Which solvable potential comes closest to a cored logarithmic potential?

In the continuum in three dimensions, H = −∇² + V(r) (ħ = 1, mass ½), with V(r) = 50 ln(1 + r²). With n radial nodes, bound the levels (n = 0, ℓ = 0), (n = 0, ℓ = 2), (n = 1, ℓ = 1) and (n = 2, ℓ = 0) by pointwise comparison with solvable potentials. Errors, in brackets, are relative to the kinetic energy.

Bounds are rounded outwards (lower ones down, upper ones up). Errors and the gap come from the printed numbers.

Let U be V plus the centrifugal term. If U − W ≥ c everywhere, min–max puts each level above c plus W's level, and U − W ≤ c puts it below. Each c is proved in interval arithmetic, for rounded parameters. Only some of the forms tried are listed. On each side the last is the best, leaving aside any that barely improves on a simpler one. Errors are measured from the middle of the node count's interval.

For n = 0, ℓ = 0, U = 50 ln(1 + r²), and a validated node count gives 19.5505 < E < 19.5506, with a kinetic energy near 9.03.
- The Coulomb form, W = s(s − 1)/r² − b/r, has the level −b²/(2n + 2s)². With s = 1 and b = 5.1: W = −5.1/r and U − W ≥ 20.156, tightest at r ≈ 0.39. Adding −(5.1/2)² ≈ −6.503 gives E ≥ 13.65 (65%).
- The Pöschl–Teller form, W = α²s(s − 1)/sinh²(αr) − α²b(b + 1) sech²(αr), has the level −α²(b − s − 2n)² if b > s + 2n. With α = 0.78, s = 1 and b = 11: W = −80.3088 sech²(0.78r) and U − W ≥ 80.3088, tightest at r = 0. Adding −(0.78·10)² ≈ −60.8400 gives E ≥ 19.468 (0.91%).
- From below, the search found no gain from moving s away from 1 in the Coulomb form.
- The oscillator form, W = s(s − 1)/r² + b²r², has the level b(4n + 2s + 1). With s = 1 and b = 6.36: W = 40.4496r² and U − W ≤ 1.048, tightest at r ≈ 0.49. Adding 6.36·3 ≈ 19.080 gives E ≤ 20.13 (6.4%).
- From above, the search found no gain from moving s away from 1 in the oscillator form.
The gap is 7.3%. This is how far the two best curves lie from U:
r | 0.12 | 0.25 | 0.44 | 0.67 | 0.92
probability inside r | 2% | 14% | 50% | 85% | 98%
Pöschl–Teller, below | 0.02 | 0.05 | 0.09 | 0.06 | 0.25
oscillator, above | 0.92 | 0.54 | 0.03 | 0.67 | 4.62

For n = 0, ℓ = 2, U = 50 ln(1 + r²) + 6/r², and a validated node count gives 42.8066 < E < 42.8067, with a kinetic energy near 18.6.
- Coulomb, with s = 3 and b = 24.7: W = 6/r² − 24.7/r and U − W ≥ 55.18, tightest at r ≈ 0.72. Adding −(24.7/6)² ≈ −16.95 gives E ≥ 38.2 (25%).
- Pöschl–Teller, with α = 0.68, s = 2.96 and b = 13.8: W = 2.68265984/sinh²(0.68r) − 94.440576 sech²(0.68r) and U − W ≥ 97.0686, tightest at r ≈ 0.98. Adding −(0.68·10.84)² ≈ −54.3346 gives E ≥ 42.734 (0.39%).
- Oscillator, with s = 3 and b = 5.51: W = 6/r² + 30.3601r² and U − W ≤ 5.31, tightest at r ≈ 0.81. Adding 5.51·7 ≈ 38.57 gives E ≤ 43.9 (5.9%).
- The trigonometric Rosen–Morse form, W = s(s − 1)α²/sin²(αr) − bα cot(αr), has the level −b²/(2n + 2s)² + α²(n + s)² inside a wall at π/α. With α = 1.3, s = 4.06 and b = 29.8: W = 20.995884/sin²(1.3r) − 38.74 cot(1.3r) and U − W ≤ 28.828, tightest at r ≈ 0.53 and 1.0. Adding 5.278² − (29.8/8.12)² ≈ 14.389 gives E ≤ 43.22 (2.2%).

For n = 1, ℓ = 1, U = 50 ln(1 + r²) + 2/r², and a validated node count gives 51.859 < E < 51.860, with a kinetic energy near 21.3.
- Coulomb, with s = 2 and b = 24.7: W = 2/r² − 24.7/r and U − W ≥ 55.18, tightest at r ≈ 0.72. Adding −(24.7/6)² ≈ −16.95 gives E ≥ 38.2 (64%).
- Pöschl–Teller, with α = 0.67, s = 1.98 and b = 14.3: W = 0.87104556/sinh²(0.67r) − 98.214831 sech²(0.67r) and U − W ≥ 99.508, tightest at r ≈ 1.2. Adding −(0.67·10.32)² ≈ −47.809 gives E ≥ 51.69 (0.80%).
- Oscillator, with s = 2 and b = 5.19: W = 2/r² + 26.9361r² and U − W ≤ 7.87, tightest at r ≈ 0.92. Adding 5.19·9 ≈ 46.71 gives E ≤ 54.6 (13%).
- Trigonometric Rosen–Morse, with α = 1.4, s = 2.94 and b = 22.7: W = 11.179056/sin²(1.4r) − 31.78 cot(1.4r) and U − W ≤ 31.22, tightest at r ≈ 0.36 and 1.2. Adding 5.516² − (22.7/7.88)² ≈ 22.13 gives E ≤ 53.4 (7.2%).

For n = 2, ℓ = 0, U = 50 ln(1 + r²), and a validated node count gives 60.561 < E < 60.562, with a kinetic energy near 23.8.
- Pöschl–Teller, with α = 0.66, s = 0.99 and b = 14.8: W = −0.00431244/sinh²(0.66r) − 101.860704 sech²(0.66r) and U − W ≥ 102.109, tightest at r ≈ 1.3. Adding −(0.66·9.81)² ≈ −41.920 gives E ≥ 60.18 (1.6%).
- Trigonometric Rosen–Morse, with α = 1.4, s = 2.09 and b = 19: W = 4.465076/sin²(1.4r) − 26.6 cot(1.4r) and U − W ≤ 38.17, tightest at r ≈ 0.25 and 1.4. Adding 5.726² − (19/8.18)² ≈ 27.39 gives E ≤ 65.6 (21%).
- Oscillator, with s = 1 and b = 4.8: W = 23.04r² and U − W ≤ 11.78, tightest at r ≈ 1.1. Adding 4.8·11 ≈ 52.80 gives E ≤ 64.6 (17%).

By these comparisons, the step from (n = 0, ℓ = 2) up to (n = 1, ℓ = 1) is between 8.4 and 10.7, which proves their order.